24 + 4 unequal charges on the sphere S² with the Coulomb repulsion 1/r

28 classical particles lie on the unit sphere in ℝ³: 24 of kind A with charge q = 1 and 4 of kind B with charge q = 2. A pair at chord distance r has the energy qq′ times 1/r. Enclose the lowest total energy E₀.

Bounds are rounded outwards (lower ones down, upper ones up). Unless stated otherwise, gaps come from the printed bounds, and shares of the gap are rounded so that they add up.

With t = x·y = 1 − r²/2, two unit charges have f(t) = 1/(2 − 2t)^(1/2). The zonal polynomials of S² are P₁ = t, P₂ = (3t² − 1)/2, P₃ = (5t³ − 3t)/2, P₄ = (35t⁴ − 30t² + 3)/8, … By the addition theorem, Σ_ij z_i z_j P_k(t_ij) ≥ 0 for any weights z.

First take z = q. Then any h = Σ c_k P_k ≤ f with c₁, c₂, … ≥ 0 gives E₀ ≥ [1024c₀ − 40h(1)]/2, as Σq = 32 and Σq² = 40. That is the Delsarte–Yudin problem for M = 128/5 ≈ 25.6 equal particles. If their low multipoles vanished, a particle's partners would have Σ t^j = M⟨t^j⟩ − 1, with the uniform average ⟨t^j⟩, that is −1, 7.5333, −1, 4.12, −1, 2.6571, … The best h of degree m touches f at the nodes t of their Gauss or Radau rule, with weights w, and proves 20 Σ w f. The table skips some m, and uses the unrounded t and w.
m | t (w) | f(t) | lower bound
1 | −0.041 (24.6) | 0.6932 | 341.0
2 | −1 (6.12), 0.277 (18.48) | 0.5000, 0.8315 | 368.5
3 | −0.598 (12.17), 0.506 (12.43) | 0.5593, 1.006 | 386.1
4 | −1 (2.68), −0.329 (12.41), 0.607 (9.51) | 0.5000, 0.6133, 1.128 | 393.52
5 | −0.790 (6.61), −0.068 (10.68), 0.677 (7.31) | 0.5284, 0.6844, 1.245 | 397.97
8 | −1 (0.38), −0.849 (3.78), −0.414 (7.06), 0.186 (7.8), 0.727 (5.58) | 0.5000, 0.5200, 0.5947, 0.7840, 1.353 | 400.40

A single h touches f at the same t for all pairs, whatever their charges. Instead give pairs of the kinds a and b their own h_ab = c_ab + Σ G_k[a, b] P_k ≤ f. If the matrices G_k are positive semidefinite, each multipole term T_k = ½ Σ_ij q_i q_j G_k[a_i, a_j] P_k(t_ij) is nonnegative, and E is a constant plus Σ_pairs qq′(f − h_ab) + Σ T_k. A certificate of degree 4, checked in interval arithmetic, is
h_AA = 0.85079 + 0.599 P₁ + 0.3749 P₂ + 0.2087 P₃ + 0.082 P₄
h_AB = 0.84579 + 0.5724 P₁ + 0.34 P₂ + 0.1716 P₃ + 0.0581 P₄
h_BB = 0.83889 + 0.547 P₁ + 0.3084 P₂ + 0.1416 P₃ + 0.0413 P₄
The G_k pass an exact positivity test, with determinants 1.1×10⁻⁵, 1.9×10⁻⁵, 0.00011, 1.1×10⁻⁵. The constant is qq′c_ab for each pair, less ½q² Σ_k G_k[a, a] for each particle:
E₀ ≥ 276 × 0.85079 + 192 × 0.84579 + 24 × 0.83889 − 12 × 1.2646 − 8 × 1.0383 = 393.86148.

Semidefinite programs give the best certificates. The middle columns are the dual optimum's nearest shell with at least 0.05 partners, as t (partners), and are uncertified.
degree | A around A | A around B | B around B | lower bound | seconds
1 | −0.024 (23) | −0.058 (24) | −0.092 (3) | 341.0 | 0.07
2 | 0.299 (17.57) | 0.253 (17.09) | 0.204 (2.78) | 368.6 | 0.1
4 | 0.637 (9.16) | 0.57 (8.29) | 0.498 (1.91) | 393.89 | 0.2
6 | 0.749 (5.64) | 0.658 (6.28) | 0.553 (1.2) | 400.48 | 0.4
9 | 0.774 (4.41) | 0.692 (6.54) | 0.033 (1.12) | 401.664 | 0.5
15 | 0.777 (4.32) | 0.69 (6.56) | 0.02 (1.8) | 401.700 | 0.8
24 | 0.777 (4.32) | 0.69 (6.55) | 0.018 (1.8) | 401.701 | 1.5

The best of 800 numerical descents (point group C4) has its nearest pairs in these ranges (up to four in a row).
pairs | t (partners) | energy of all such pairs
A around A | 0.81 to 0.74 (4), 0.61 to 0.59 (0.33), 0.45 to 0.18 (5.67), 0.03 to −0.07 (2.33) | 229.1082
A around B | 0.71 to 0.62 (7), 0.21 to 0.17 (5), −0.03 (1), −0.23 (1) | 157.0298
B around B | 0.06 (2), −0.89 (1) | 15.7583
So 401.701 ≤ E₀ ≤ 401.897. Relative to the correlation energy (the 90.10 saved over random positions), the gap is 1.7% with a single h of degree 8, and with matrices 68% at degree 1, 37% at 2, 8.9% at 4, 1.6% at 6, 0.26% at 9, 0.22% at 15 and 0.22% at 24.

From unrounded values, the last gap comes from f − h on AA pairs (31%), T₈ (12%), f − h on AB pairs (11%), T₇ (10%) and other terms, each no larger (36% in all). In the degree-24 certificate, the top eigenvectors of G₁, G₂, …, times the charges, weight a B 1.86, 1.71, 1.53, 1.31, 1.03, 0.68, 0.21, −0.54 times as much as an A, against the charge ratio 2.